12 repelling beads joined by 22 springs

Classical beads a to l move in three dimensions. Each of the springs ab, ah, al, bc, bf, bj, cd, ch, ck, de, di, ef, eh, ej, fg, fl, gh, gi, ij, il, jk, kl has the energy r²/2, and each of the 66 pairs of beads adds 1/r³, r being their distance. Springs can cross. Enclose the lowest energy E₀.

Bounds are rounded outwards (lower ones down, upper ones up), the best c down, and energies in other dimensions up. Unless stated otherwise, gaps come from the printed bounds.

For any w > 0, 1/r³ ≥ m(w) − wr²/2 with m = (5/2)(w/3)^(3/5), and equality at w = 3/r⁵. Giving each pair a weight w leaves Σ m(w) plus a quadratic form in the positions, with the matrix Ω = L − L(w), where L is the springs' graph Laplacian and L(w) that of the weights. So Ω ⪰ 0 proves E₀ ≥ Σ m(w).

Equal weights. The degrees are 3, 4, 4, 3, 4, 4, 3, 4, 4, 4, 3, 4, and det(λ − L) = λ(λ − 2)²(λ − 3)²(λ − 5)(λ² − 9λ + 16)(λ² − 10λ + 23)². Its lowest nonzero root, 2, must cover the eigenvalue 12w of L(w), so w = 0.1666 (rounded down) and E₀ ≥ 29.12.

Paths. There are 22, 42, 2 pairs at graph distances D = 1, 2, 3. Try w = c/D⁵. By Cauchy–Schwarz a pair's r² is at most D times the sum of r² along a shortest path, so it loads each spring there by c/D⁴, shared equally among such paths. The loads, divided by c, are
ah cd ch gi il kl: 1 + 4/16 + (1/2)/81 = 1.2562
al bc ck di eh fl gh ij: 1 + 4/16 + (1/4)/81 = 1.2531
bf bj ef ej: 1 + 4/16 = 1.25
ab de fg jk: 1 + 3/16 + (1/4)/81 = 1.1906
Loads up to 1 keep Ω ⪰ 0, so c ≈ 0.7961. The unrounded c gives m ≈ 1.1278, 0.1410, 0.0418 and E₀ ≥ 30.81. Testing Ω directly allows c = 0.879, for 32.70.

Free weights. E is convex in the Gram matrix of the beads, so its minimum in 11 dimensions is easy to find, and its unrounded distances give the best w, here rounded down.
pairs | D | r | w | m | r in 3D
ab de fg jk | 1 | 1.354 | 0.659 | 1.0069 | 1.18
ah cd gi kl | 1 | 1.397 | 0.563 | 0.9162 | 1.56
al ck di gh | 1 | 1.398 | 0.562 | 0.9152 | 1.62
bc eh fl ij | 1 | 1.430 | 0.501 | 0.8542 | 1.21
bf bj ef ej | 1 | 1.400 | 0.557 | 0.9103 | 1.47
ch il | 1 | 1.405 | 0.547 | 0.9005 | 1.67
ac dh gl ik | 2 | 1.770 | 0.172 | 0.4498 | 2.30
ae bd fk gj | 2 | 2.275 | 0.0492 | 0.2122 | 2.32
af bk dj eg | 2 | 1.678 | 0.225 | 0.5284 | 1.37
ag ak dg dk | 2 | 2.017 | 0.0898 | 0.3045 | 2.35
ai cg dl hk | 2 | 2.328 | 0.0438 | 0.1979 | 2.69
aj bg df ek | 2 | 2.289 | 0.0477 | 0.2083 | 2.40
be fj | 2 | 1.657 | 0.24 | 0.5493 | 1.72
bh ce fi jl | 2 | 1.693 | 0.215 | 0.5142 | 1.44
bi cf el hj | 2 | 2.172 | 0.062 | 0.2438 | 2.20
bl cj ei fh | 2 | 1.662 | 0.236 | 0.5438 | 1.42
ci cl hi hl | 2 | 1.948 | 0.106 | 0.3364 | 2.32
ad gk | 3 | 2.685 | 0.0215 | 0.1292 | 3.24
Ω has the diagonal 0.477, 0.651, 0.886, 0.477, 0.651, 0.651, 0.477, 0.886, 0.886, 0.651, 0.477, 0.886, and exact elimination finds only the positive pivots 0.477, 0.407, 0.477, 0.155, 0.03, 0.02, 0.08, 0.007, 0.01, 0.006, 0.009. So E₀ ≥ 35.72. Weights of 14 digits (0.01 s) give 35.76, and with the best of 150 descents in 3D,
35.76 ≤ E₀ ≤ 38.18.

Relative to the upper bound, the gap is 24% with equal weights, 19% with paths, 14% with the best c and 6.3% with free weights. The relaxed optimum spans 6 dimensions (numerically), with Σx² = 5.77, 5.77, 3.86, 2.78, 0.194, 0.194 along its principal axes. The trial has Σx² = 8.11, 8.11, 4.95. Of the gap, from unrounded values, 2.9% is the quadratic form Ω, and the tangents lose 97.1%, led by the rows of ac (14.5%), bc (12.7%) and af (11.6%). The best energies found in 1D (111.06) and in 2D (46.54) obey the same bound.